Casimir bounds for a Heisenberg magnet on the infinite square bilayer with crossed bonds

Site i has spin sᵢ and spin vector Sᵢ (ħ = 1), for which its name also stands. Letters name the sites of a cell, subscripts give the cell's coordinates, and H is the sum of h over all translations. Enclose the ground-state energy per cell, e₀, for
  (a) h = a₀₀·a₁₀ + a₀₀·a₀₁ + b₀₀·b₁₀ + b₀₀·b₀₁ + a₀₀·b₁₀ + a₁₀·b₀₀ + a₀₀·b₀₁ + a₀₁·b₀₀ + 3a₀₀·b₀₀, with all spins 1/2
  (b) h = a₀₀·a₁₀ + a₀₀·a₀₁ + b₀₀·b₁₀ + b₀₀·b₀₁ + a₀₀·b₁₀ + a₁₀·b₀₀ + a₀₀·b₀₁ + a₀₁·b₀₀ + a₀₀·b₀₀, with all spins 3/2

(a) Giving each term its own lowest eigenvalue, e₀ ≥ −33/4. Larger blocks can do better, and the addition of angular momenta solves some of them. Translates of a term count as the same term.

If the spins of two groups of sites add up to p ≥ q, the scalar product of their spin vectors is at least −q(p + 1). Allowing stars (a site with some of its neighbours), write h as the sum of the left sides in
  2a₀₀·b₀₀ ≥ −2·(1/2)·(3/2) = −3/2
  (1/2)a₁₁·(a₁₀ + b₁₀ + a₀₁ + b₀₁ + b₁₁ + a₂₁ + b₂₁ + a₁₂ + b₁₂) ≥ −(1/2)·(1/2)·(11/2) = −11/8
  (1/2)b₁₁·(a₁₀ + b₁₀ + a₀₁ + b₀₁ + a₁₁ + a₂₁ + b₂₁ + a₁₂ + b₁₂) ≥ −11/8
The shared terms add up: 2 + 1/2 + 1/2 = 3 for a₀₀·b₀₀; (1/2)·2 = 1 for a₀₀·a₀₁, a₀₀·a₁₀, b₀₀·b₀₁, b₀₀·b₁₀; 1/2 + 1/2 = 1 for a₀₁·b₀₀, a₁₀·b₀₀, a₀₀·b₁₀, a₀₀·b₀₁. So e₀ ≥ −17/4 = −4.25.

Over all pairs of a group with total spin S, Σ Sᵢ·Sⱼ = [S(S+1) − Σ sᵢ(sᵢ+1)]/2. Allowing fully connected groups, write h as the sum of the left sides in
  (1/8)a₁₁·(a₁₀ + b₁₀ + a₀₁ + b₀₁ + a₂₁ + b₂₁ + a₁₂ + b₁₂) ≥ −(1/8)·(1/2)·5 = −5/16
  (1/8)b₁₁·(a₁₀ + b₁₀ + a₀₁ + b₀₁ + a₂₁ + b₂₁ + a₁₂ + b₁₂) ≥ −5/16
  (3/4)[a₀₀·b₀₀ + a₀₀·a₁₀ + a₀₀·b₁₀ + b₀₀·a₁₀ + b₀₀·b₁₀ + a₁₀·b₁₀] ≥ (3/4)(0 − 4·(3/4))/2 = −9/8
  (3/4)[a₀₀·b₀₀ + a₀₀·a₀₁ + a₀₀·b₀₁ + b₀₀·a₀₁ + b₀₀·b₀₁ + a₀₁·b₀₁] ≥ −9/8
Here (1/8)·2 + 3/4 = 1 for a₀₀·a₀₁, a₀₀·a₁₀, b₀₀·b₀₁, b₀₀·b₁₀; 1/8 + 1/8 + 3/4 = 1 for a₀₁·b₀₀, a₁₀·b₀₀, a₀₀·b₁₀, a₀₀·b₀₁; (3/4)·2 + (3/4)·2 = 3 for a₀₀·b₀₀. So e₀ ≥ −23/8 = −2.875. Allowing bipartite blocks (two groups with every bond between them) gains nothing.

For an upper bound, take the state, repeated in every cell, with
  the singlet a₀₀·b₀₀ = −3/4
A bond between separate factors of the state gives ⟨Sᵢᶻ⟩⟨Sⱼᶻ⟩. This gives ⟨h⟩ = 3·(−3/4) = −9/4 = −2.25.

Hence −2.875 ≤ e₀ ≤ −2.25, a gap of 28% of the trial energy's depth below the spectrum's mean (at 0).

(b) Term by term, e₀ ≥ −135/4.

Allowing stars, write h as the sum of the left sides in
  (1/2)a₁₁·(a₁₀ + b₁₀ + a₀₁ + b₀₁ + b₁₁ + a₂₁ + b₂₁ + a₁₂ + b₁₂) ≥ −(1/2)·(3/2)·(29/2) = −87/8
  (1/2)b₁₁·(a₁₀ + b₁₀ + a₀₁ + b₀₁ + a₁₁ + a₂₁ + b₂₁ + a₁₂ + b₁₂) ≥ −87/8
Here (1/2)·2 = 1 for a₀₀·a₀₁, a₀₀·a₁₀, b₀₀·b₀₁, b₀₀·b₁₀; 1/2 + 1/2 = 1 for a₀₁·b₀₀, a₁₀·b₀₀, a₀₀·b₀₀, a₀₀·b₁₀, a₀₀·b₀₁. So e₀ ≥ −87/4 = −21.75.

Allowing fully connected groups, write h as the sum of the left sides in
  (3/8)a₁₁·(a₁₀ + b₁₀ + a₀₁ + b₀₁ + a₂₁ + b₂₁ + a₁₂ + b₁₂) ≥ −(3/8)·(3/2)·13 = −117/16
  (3/8)b₁₁·(a₁₀ + b₁₀ + a₀₁ + b₀₁ + a₂₁ + b₂₁ + a₁₂ + b₁₂) ≥ −117/16
  (1/4)[a₀₀·b₀₀ + a₀₀·a₁₀ + a₀₀·b₁₀ + b₀₀·a₁₀ + b₀₀·b₁₀ + a₁₀·b₁₀] ≥ (1/4)(0 − 4·(15/4))/2 = −15/8
  (1/4)[a₀₀·b₀₀ + a₀₀·a₀₁ + a₀₀·b₀₁ + b₀₀·a₀₁ + b₀₀·b₀₁ + a₀₁·b₀₁] ≥ −15/8
Here (3/8)·2 + 1/4 = 1 for a₀₀·a₀₁, a₀₀·a₁₀, b₀₀·b₀₁, b₀₀·b₁₀; 3/8 + 3/8 + 1/4 = 1 for a₀₁·b₀₀, a₁₀·b₀₀, a₀₀·b₁₀, a₀₀·b₀₁; (1/4)·2 + (1/4)·2 = 1 for a₀₀·b₀₀. So e₀ ≥ −147/8 = −18.375. Allowing bipartite blocks gains nothing.

For an upper bound, take the state, repeated under the translations (x, y) with x + y even, with
  a₀₀ᶻ = b₀₀ᶻ = 3/2, a₁₀ᶻ = b₁₀ᶻ = −3/2
Two cells give e₀ ≤ [(3/2)·(−3/2) + (3/2)·(−3/2) + (3/2)·(−3/2) + (3/2)·(−3/2) + (3/2)·(−3/2) + (3/2)·(−3/2) + (3/2)·(−3/2) + (3/2)·(−3/2) + (3/2)·(3/2) + (−3/2)·(3/2) + (−3/2)·(3/2) + (−3/2)·(3/2) + (−3/2)·(3/2) + (−3/2)·(3/2) + (−3/2)·(3/2) + (−3/2)·(3/2) + (−3/2)·(3/2) + (−3/2)·(−3/2)]/2 = −63/4 = −15.75.

Hence −18.375 ≤ e₀ ≤ −15.75, a gap of 17% of the trial energy's depth below the spectrum's mean (at 0).